The order of the levels of a one-electron model of Ag²⁵⁺

In the continuum in three dimensions, H = −½∇² + V(r) in atomic units, with V(r) = −(26 + 21/(1 + 5.5(e^(1.4r) − 1)))/r. The parameters are round model values. A level's label starts with its number of radial nodes plus ℓ + 1. In what order do the bound levels come, as 22 spin-½ particles fill them, and how short a proof does each step have?

Bounds are rounded outwards (lower ones down, upper ones up), and each staircase's heights away from the curve that it bounds, sometimes with an extra margin. Gaps between levels come from the printed numbers.

At a fixed energy ε, w = √r times the radial function obeys w″ = Qw in the variable ln r, with Q = (ℓ + ½)² + 2r²(V − ε). By Sturm's theorem its zeros count the sector's levels below ε, and raising Q can only remove zeros. So a staircase above Q can prove that one level is below ε, and a staircase below Q that the next is above. The table lists consecutive levels from a validated integration, with the running number of states. It then gives the gap to the next level, between the middles of their intervals and relative to the lower one's binding energy, a separating ε, and the fewest steps found for the two staircases, with at most 60 each and round radii.

level | E between | states | gap | ε | steps
1s | −971.2 and −971.1 | 2 | 81% | −423 | 5 + 4
2s | −188.74 and −188.73 | 4 | 3.7% | – | none found
2p | −181.85 and −181.84 | 10 | 63% | −125 | 6 + 6
3s | −67.35 and −67.34 | 12 | 4.1% | – | none found
3p | −64.61 and −64.60 | 18 | 7.1% | −62 | 60 + 30
3d | −60.05 and −60.04 | 28 | 46% | −46 | 6 + 11
4s | −32.51 and −32.50 | 30 | 3.7% | – | none found
4p | −31.31 and −31.30 | 36 | 6.2% | – | none found
4d | −29.36 and −29.35 | 46 | – | – | –
In this model the 22 particles leave six places free in 3d.

Three of these pairs of staircases are written out below. On a step of height ±k², let a be k times its length in ln r. Then y = w′/w becomes k(y + k tanh a)/(k + y tanh a) for +k², and k(y − k tan a)/(k + y tan a) for −k². A finite first step starts w at y = k, and the last step adds a zero if it's entered with y < −k. A wall is an infinitely high step, which starts w at zero or ends the count. Each row gives the radius where a step ends, its height (proved in interval arithmetic), a, the new y and the zeros so far. The proof itself uses unrounded a and y.

For 1s < −423, Q = 0.25 − 52r + 846r² − 84r/(11e^(1.4r) − 9), and a staircase above Q must give at least one zero:
r | height | a | y | zeros
0.0079 | 0.26 | – | 0.5099 | 0
0.0185 | −0.42 | 0.5515 | 0.07498 | 0
0.07 | −1.1 | 1.396 | −4.168 | 0
0.14 | 6.87 | 1.817 | 3.308 | 1
∞ | wall | – | – | 1

For 2s > −423, Q = 0.25 − 52r + 846r² − 84r/(11e^(1.4r) − 9), and a staircase below Q must give at most one zero:
r | height | a | y | zeros
0.0024 | 0.03 | – | 0.1732 | 0
0.0092 | −0.52 | 0.9690 | −0.6496 | 0
0.11 | −1.77 | 3.301 | −0.9373 | 1
∞ | 2.35 | – | k ≈ 1.533 | 1

For 2p < −125, Q = 2.25 − 52r + 250r² − 84r/(11e^(1.4r) − 9), and a staircase above Q must give at least one zero:
r | height | a | y | zeros
0.0275 | 2.26 | – | 1.503 | 0
0.048 | 0.06 | 0.1364 | 0.8386 | 0
0.071 | −1.12 | 0.4143 | 0.2768 | 0
0.175 | −2.07 | 1.298 | −2.883 | 0
0.285 | 4.5 | 1.035 | 22.86 | 1
∞ | wall | – | – | 1

For 3s > −125, Q = 0.25 − 52r + 250r² − 84r/(11e^(1.4r) − 9), and a staircase below Q must give at most two zeros:
r | height | a | y | zeros
0.00215 | 0.05 | – | 0.2236 | 0
0.0065 | −0.34 | 0.6451 | −0.1670 | 0
0.015 | −1.04 | 0.8528 | −1.642 | 0
0.057 | −3.55 | 2.515 | −0.1713 | 1
0.28 | −4.91 | 3.527 | −1.105 | 2
∞ | 2.05 | – | k ≈ 1.432 | 2

For 3d < −46, Q = 6.25 − 52r + 92r² − 84r/(11e^(1.4r) − 9), and a staircase above Q must give at least one zero:
r | height | a | y | zeros
0.105 | 6.26 | – | 2.502 | 0
0.18 | −0.55 | 0.3997 | 0.9024 | 0
0.4 | −3.06 | 1.397 | −2.300 | 0
0.52 | 0.92 | 0.2517 | −5.045 | 0
0.78 | 18.91 | 1.763 | 10.07 | 1
∞ | wall | – | – | 1

For 4s > −46, Q = 0.25 − 52r + 92r² − 84r/(11e^(1.4r) − 9), and a staircase below Q must give at most three zeros:
r | height | a | y | zeros
0.00155 | 0.1 | – | 0.3162 | 0
0.0037 | −0.1 | 0.2751 | 0.1770 | 0
0.007 | −0.4 | 0.4032 | −0.08293 | 0
0.0115 | −0.8 | 0.4440 | −0.5319 | 0
0.02 | −1.5 | 0.6778 | −2.333 | 0
0.062 | −4.4 | 2.373 | −0.1475 | 1
0.09 | −5.9 | 0.9052 | −3.513 | 1
0.47 | −10.4 | 5.331 | 0.4036 | 3
0.59 | −7.1 | 0.6059 | −1.306 | 3
0.73 | −1.5 | 0.2608 | −2.281 | 3
∞ | 8.4 | – | k ≈ 2.898 | 3